The best order of 6 unequal inverse-square repellers in a quartic well

6 classical particles move on the x axis: 3 of kind A (charge q = 1, trap energy 0.25x⁴), 1 of kind B (charge q = 2, trap energy 0.5x⁴), 1 of kind C (charge q = 3, trap energy 0.75x⁴) and 1 of kind D (charge q = 4, trap energy x⁴). A pair at distance r adds qq′/r². Find the order in the ground state, and enclose its energy E₀.

Bounds, including the cost of other orders, are rounded outwards (lower ones down, upper ones up), and the closest rival's energy down and its slack up. Percentages come from the printed bounds.

In a fixed order each pair energy is convex in x′ − x, so it lies above its tangent at trial positions, a constant force 2qq′/r³. The particles then decouple. With G the net force on one from the others, minimizing qx⁴/4 − Gx gives E ≥ E_trial − Σ [qx⁴/4 − Gx + ¾(G⁴/q)^(1/3)] for that whole order. Take ACBADA at −2.192, −1.334, −0.38, 0.345, 1.23, 2.173. For each later particle, a row gives the distance, the pair energy and the force on that particle.
A₁ | 0.858, 4.07518, 9.4993 | 1.812, 0.60914, 0.6723 | 2.537, 0.15537, 0.1225 | 3.422, 0.34159, 0.1996 | 4.365, 0.05248, 0.024
C₂ | 0.954, 6.59257, 13.8209 | 1.679, 1.06419, 1.2676 | 2.564, 1.82535, 1.4238 | 3.507, 0.24392, 0.1391
B₃ | 0.725, 3.80499, 10.4965 | 1.61, 3.0863, 3.8339 | 2.553, 0.30685, 0.2404
A₄ | 0.885, 5.10709, 11.5414 | 1.828, 0.29926, 0.3274
D₅ | 0.943, 4.49818, 9.5401
particle | G | qx³ | slack
A₁ | −10.5177 | −10.5323 | 7.4×10⁻⁶
C₂ | −7.1521 | −7.1218 | 2.9×10⁻⁵
B₃ | −0.0776 | −0.1097 | 0.00064
A₄ | 0.0178 | 0.0411 | 0.00089
D₅ | 7.4586 | 7.4435 | 6.3×10⁻⁶
A₆ | 10.271 | 10.2608 | 3.7×10⁻⁶
The rows' pair energies sum to 5.23376 + 9.72603 + 7.19814 + 5.40635 + 4.49818, and the trap adds 16.02378. The minimum for ACBADA is therefore in [48.0846, 48.0863].

trial for ACBADA | lower | upper | gap/E₀
equal spacing 0.9 from −2.25, matched to the equilibrium | 25 | 50 | 52%
equilibrium rounded to 0.1 | 44.6 | 48.3 | 7.7%
equilibrium rounded to 0.01 | 47.46 | 48.09 | 1.3%
equilibrium rounded to 0.001 | 48.0846 | 48.0863 | 0.0035%

The closest rival, ABCADA, taken at −2.21, −1.46, −0.51, 0.32, 1.22, 2.17, has the unbalanced forces −0.254, 0.085, 0.175, 0.004, 0.044, −0.152, so it can't go below its energy less its slack, 48.1791 − 0.0108 = 48.1683. Certifying all 60 orders (up to reflection) at their equilibria, in interval arithmetic, took 0.09 s. The table has the lowest 14 and the highest two.
rank | order | spacings | E, at least
1 | ACBADA | 0.86, 0.95, 0.72, 0.89, 0.94 | 48.08621
2 | ABCADA | 0.75, 0.95, 0.83, 0.90, 0.95 | 48.1781
3 | ACABDA | 0.86, 0.80, 0.72, 1.05, 0.94 | 48.195
4 | AACBDA | 0.61, 0.80, 0.98, 1.07, 0.95 | 48.330
5 | AADBCA | 0.62, 0.88, 1.08, 0.98, 0.86 | 48.363
6 | ABDACA | 0.76, 1.04, 0.91, 0.82, 0.86 | 48.430
7 | ABACDA | 0.75, 0.71, 0.81, 1.18, 0.95 | 48.639
8 | AADCBA | 0.62, 0.88, 1.20, 0.97, 0.76 | 48.661
9 | AABCDA | 0.61, 0.70, 0.97, 1.19, 0.95 | 48.751
10 | ABADCA | 0.75, 0.71, 0.89, 1.17, 0.86 | 48.799
11 | AADACB | 0.62, 0.87, 0.90, 0.83, 0.97 | 48.830
12 | ADAACB | 0.94, 0.87, 0.59, 0.79, 0.96 | 48.833
13 | AACDBA | 0.62, 0.80, 1.20, 1.05, 0.76 | 48.845
14 | ADACAB | 0.94, 0.89, 0.82, 0.79, 0.71 | 48.893
59 | CBAAAD | 0.92, 0.67, 0.55, 0.55, 0.83 | 51.40
60 | CAAABD | 0.76, 0.55, 0.55, 0.68, 1.00 | 51.57
The first equilibrium's energy is at most 48.08622. So 48.08621 ≤ E₀ ≤ 48.08622, and the ground state is ACBADA. Any inequivalent order costs at least 0.091 more, about 0.19% of E₀.